Casimir bounds for Cu₈Fe₃ as an 11-site fragment of the triangular lattice

Sites 1, 2, 4, 6, 8, 9, 10, 11 are Cu²⁺ (s = 1/2); sites 3, 5, 7 are Fe³⁺ (s = 5/2). H = Σ J Sᵢ·Sⱼ over 15 bonds (model values, cm⁻¹):
J = 60 on 1–2, 1–5, 2–5, 3–4, 3–8, 4–8, 6–7, 6–9, 7–9, 8–10, 9–11
J = 20 on 4–5, 5–6
J = 10 on 1–4, 2–6
Bound E₀, the lowest of its 55,296 energies, by splitting H into solvable pieces.

Bounds are rounded outwards (lower ones down, upper ones up). Gaps, the slack and its shares come from the printed numbers.

If H is a sum of pieces, E₀ is at least the sum of their lowest eigenvalues. S(A) sums the spins on the sites A, so S(A)² = Σ s(s+1) + 2Σ Sᵢ·Sⱼ. Two such spins of sizes a and b, coupled to c (written a ⊗ b → c), have S(A)·S(B) = [c(c+1) − a(a+1) − b(b+1)]/2. Images are under (1 2)(3 7)(4 6)(8 9)(10 11).

Minimizing each bond, E₀ ≥ −5×60×(1/2)×(1/2 + 1) − 2×10×(1/2)×(1/2 + 1) − 6×60×(1/2)×(5/2 + 1) − 2×20×(1/2)×(5/2 + 1) = −940. That would need S₄·S(1,3,5,8) = −2×0.75 − 2×1.75 = −5, below its minimum −3.5.

A star is a site with some of its neighbours. A linear program shares the couplings among stars:
  10 S₄·S(1,3,5,8) ≥ −10×(1/2)×(6 + 1) = −35; likewise S₆·S(2,5,7,9)
  10 S₄·S(3,5,8) ≥ −10×(1/2)×(11/2 + 1) = −32.5; likewise S₆·S(5,7,9)
  30 S₁·S(2,5) ≥ −30×(1/2)×(3 + 1) = −60; likewise S₂·S(1,5)
  40 S₄·S(3,8) ≥ −40×(1/2)×(3 + 1) = −80; likewise S₆·S(7,9)
  30 S₅·S(1,2) ≥ −30×1×(5/2 + 1) = −105
  60 S₈·S(3,10) ≥ −60×(1/2)×(3 + 1) = −120; likewise S₉·S(7,11)
Pairs in several pieces get their full J: 2×30 = 60 on 1–2, 1–5; 40 + 2×10 = 60 on 3–4, 4–8; 2×10 = 20 on 4–5 (and pairs equivalent by symmetry). So E₀ ≥ −2×35 − 2×32.5 − 2×60 − 2×80 − 105 − 2×120 = −760. No weights do better: ⟨Sᵢ·Sⱼ⟩ = −0.25 on 1–2, 1–4, 2–6, 4–8, 6–9; −1.75 on 1–5, 2–5, 3–4, 6–7; −1.25 on 3–8, 4–5, 5–6, 7–9; −0.75 on 8–10, 9–11 obeys all such inequalities at this energy. But it makes S(1,2,5)² = 10.25 + 2×(−0.25 − 2×1.75) = 2.75, below its minimum 3.75.

Adding triangles:
  60 S₈·S(3,4,10) ≥ −60×(1/2)×(7/2 + 1) = −135; likewise S₉·S(6,7,11)
  30 S(1,2,5)² ≥ 30×(3/2)×(5/2) = 112.5
  10 S₄·S(1,3) ≥ −10×(1/2)×(3 + 1) = −20; likewise S₆·S(2,7)
  20 S₄·S(3,5) ≥ −20×(1/2)×(5 + 1) = −60; likewise S₆·S(5,7)
  30 S₃·S₄ ≥ −30×(1/2)×(5/2 + 1) = −52.5; likewise S₆·S₇
Pairs in several pieces get their full J: 30 + 20 + 10 = 60 on 3–4 (and pairs equivalent by symmetry). Subtract the squares' s(s+1) terms, 60×0.75 + 30×8.75 = 307.5. So E₀ ≥ −2×135 + 112.5 − 2×20 − 2×60 − 2×52.5 − 307.5 = −730. Bicliques such as S(1,5)·S(2,4) gain nothing.

S(A)², S(B)² and S(A)·S(B) commute, so mixed pieces are solvable too, bonded or not:
  −S(1,5)·S(3,4) + 0.4 S(1,5)² + 6 S(3,4)² is least at 2 ⊗ 2 → 4: −4 + 0.4×6 + 6×6 = 34.4 [2 images]
  11 S₄·S(1,3,5) + 0.5 S(1,3,5)² is least at 1/2 ⊗ 11/2 → 5: 11×(−3.25) + 0.5×35.75 = −17.875 [2 images]
  46.2 S₈·S(3,4,10) + 3.3 S(3,4,10)² is least at 1/2 ⊗ 7/2 → 3: 46.2×(−2.25) + 3.3×15.75 = −51.975 [2 images]
  10 S₄·S(3,5) ≥ −10×(1/2)×(5 + 1) = −30; likewise S₆·S(5,7)
  20.4 S₄·S(3,8) + 1.7 S(3,8)² is least at 1/2 ⊗ 3 → 5/2: 20.4×(−2) + 1.7×12 = −20.4 [2 images]
  −6.6 S₄·S(8,10) + 1.7 S(8,10)² is least at 1/2 ⊗ 0 → 1/2: −6.6×0 + 1.7×0 = 0 [2 images]
  58.2 S₅·S(1,2) + 30 S(1,2)² is least at 5/2 ⊗ 1 → 3/2: 58.2×(−3.5) + 30×2 = −143.7
  10.4 S₈·S(3,10) − 3.3 S(3,10)² is least at 1/2 ⊗ 3 → 5/2: 10.4×(−2) − 3.3×12 = −60.4 [2 images]
Pairs in several pieces get their full J: 1 − 1 = 0 on 1–3, 3–5; 11 − 1 = 10 on 1–4; 58.2 + 1 + 0.8 = 60 on 1–5; 20.4 + 12 + 11 + 10 + 6.6 = 60 on 3–4; 46.2 + 10.4 + 3.4 = 60 on 3–8, 8–10; 6.6 − 6.6 = 0 on 3–10, 4–10; 11 + 10 − 1 = 20 on 4–5; 46.2 + 20.4 − 6.6 = 60 on 4–8 (and pairs equivalent by symmetry). Subtract the squares' s(s+1) terms, 90.6×0.75 + 18.2×8.75 = 227.2. So E₀ ≥ 2×34.4 − 2×17.875 − 2×51.975 − 2×30 − 2×20.4 − 143.7 − 2×60.4 − 227.2 = −663.4.

Any state's mean energy bounds E₀ from above. A collinear state with 3, 5, 7, 10, 11 down frustrates 1–2, 1–4, 2–6, 4–8, 6–9 and gives −6×75 − 2×25 − 2×15 + 2×2.5 + 3×15 = −480. In a coupled state Sᵢ acts as gᵢS(A) (projection theorem), with g = 1 at first. Joining A to B adds the energy K times the product S(A)·S(B), where K = Σ J gᵢgⱼ over the bonds between them:
  Align S(1,2) to 1: g = 1/2, inner bonds 60×0.25 = 15.
  S₃ with S₄, 5/2 ⊗ 1/2 → 2: product (6 − 8.75 − 0.75)/2 = −1.75, K = 60, energy −105; g scales by (8.75 − 1.75)/6 = 7/6 and −1/6.
  S(3,4) with S₁₀, 2 ⊗ 1/2 → 5/2: product (8.75 − 6 − 0.75)/2 = 1, K = 0, energy 0; g scales by (6 + 1)/8.75 = 4/5 and 1/5.
  S₆ with S₇, 1/2 ⊗ 5/2 → 2: product (6 − 0.75 − 8.75)/2 = −1.75, K = 60, energy −105; g scales by (0.75 − 1.75)/6 = −1/6 and 7/6.
  S(6,7) with S₁₁, 2 ⊗ 1/2 → 5/2: product (8.75 − 6 − 0.75)/2 = 1, K = 0, energy 0; g scales by (6 + 1)/8.75 = 4/5 and 1/5.
  S(3,4,10) with S₈, 5/2 ⊗ 1/2 → 2: product (6 − 8.75 − 0.75)/2 = −1.75, K = 60×(14/15) + 60×(−2/15) + 60×(1/5) = 60, energy −105; g scales by (8.75 − 1.75)/6 = 7/6 and −1/6.
  S(1,2) with S₅, 1 ⊗ 5/2 → 3/2: product (3.75 − 2 − 8.75)/2 = −3.5, K = 2×60×(1/2) = 60, energy −210; g scales by (2 − 3.5)/3.75 = −2/5 and 7/5.
  S(6,7,11) with S₉, 5/2 ⊗ 1/2 → 2: product (6 − 8.75 − 0.75)/2 = −1.75, K = 60×(−2/15) + 60×(14/15) + 60×(1/5) = 60, energy −105; g scales by (8.75 − 1.75)/6 = 7/6 and −1/6.
  S(1,2,5) with S(6,7,9,11), 3/2 ⊗ 2 → 7/2: product (15.75 − 3.75 − 6)/2 = 3, K = 10×(−1/5)×(−7/45) + 20×(−7/45)×(7/5) = −182/45, energy −182/15; g scales by (3.75 + 3)/15.75 = 3/7 and 4/7.
  S(1,2,5,6,7,9,11) with S(3,4,8,10), 7/2 ⊗ 2 → 11/2: product (35.75 − 15.75 − 6)/2 = 7, K = 10×(−7/45)×(−3/35) + 20×(−7/45)×(3/5) = −26/15, energy −182/15.
So E₀ ≤ 15 − 4×105 − 210 − 2×182/15 = −9589/15, with S = 11/2.

method | certified E₀ | relative gap to −647.19
15 bonds | ≥ −940.00 | 45%
+ 51 stars | ≥ −760.00 | 17%
+ 5 triangles | ≥ −730.00 | 13%
+ 2 bicliques | ≥ −730.00 | 13%
15 pieces as above | ≥ −663.40 | 2.5%
best mixed pieces found on pairs, ≤ 6 connected sites, stars or bicliques (0.2 s) | ≥ −663.15 | 2.5%
SDP, ⟨O†O⟩ ≥ 0 for O linear in the spins (30 moments, <0.1 s) | ≥ −964.70 | 49%
SDP, O quadratic (612 moments, 0.6 s) | ≥ −647.54 | 0.054%
collinear | ≤ −480.00 | 26%
coupled | ≤ −639.26 | 1.2%
diagonalization (blocks ≤ 1139, 2 s) | −647.20 to −647.19 | 0

Uncertified ⟨Sᵢ·Sⱼ⟩, averaged over images, in the ground state (coupled state in brackets): 0.25 (0.25) on 1–2, 0.16 (0.09) on 1–4, −1.75 (−1.75) on 1–5, −1.69 (−1.75) on 3–4, −1.63 (−1.63) on 3–8, −1.05 (−0.65) on 4–5, 0.23 (0.23) on 4–8, −0.35 (−0.35) on 8–10. The last split's slack, −647.19 + 663.4 = 16.21, divides among its pieces by how far their means in that state (from unrounded correlations) exceed their minima:
piece | mean | minimum | share with images
10 S₄·S(3,5) | −27.4 | −30 | 32%
−S(1,5)·S(3,4) + 0.4 S(1,5)² + 6 S(3,4)² | 35.8 | 34.4 | 17%
20.4 S₄·S(3,8) + 1.7 S(3,8)² | −19.16 | −20.4 | 15%
11 S₄·S(1,3,5) + 0.5 S(1,3,5)² | −16.77 | −17.875 | 14%
−6.6 S₄·S(8,10) + 1.7 S(8,10)² | 1.05 | 0 | 13%
10.4 S₈·S(3,10) − 3.3 S(3,10)² | −59.88 | −60.4 | 6%
58.2 S₅·S(1,2) + 30 S(1,2)² | −143.36 | −143.7 | 2%
46.2 S₈·S(3,4,10) + 3.3 S(3,4,10)² | −51.932 | −51.975 | 1%

Diagonalization finds S = 11/2 for the ground state. It puts other total spins, led by 9/2, above −641.71, so at least 5.48 cm⁻¹ higher.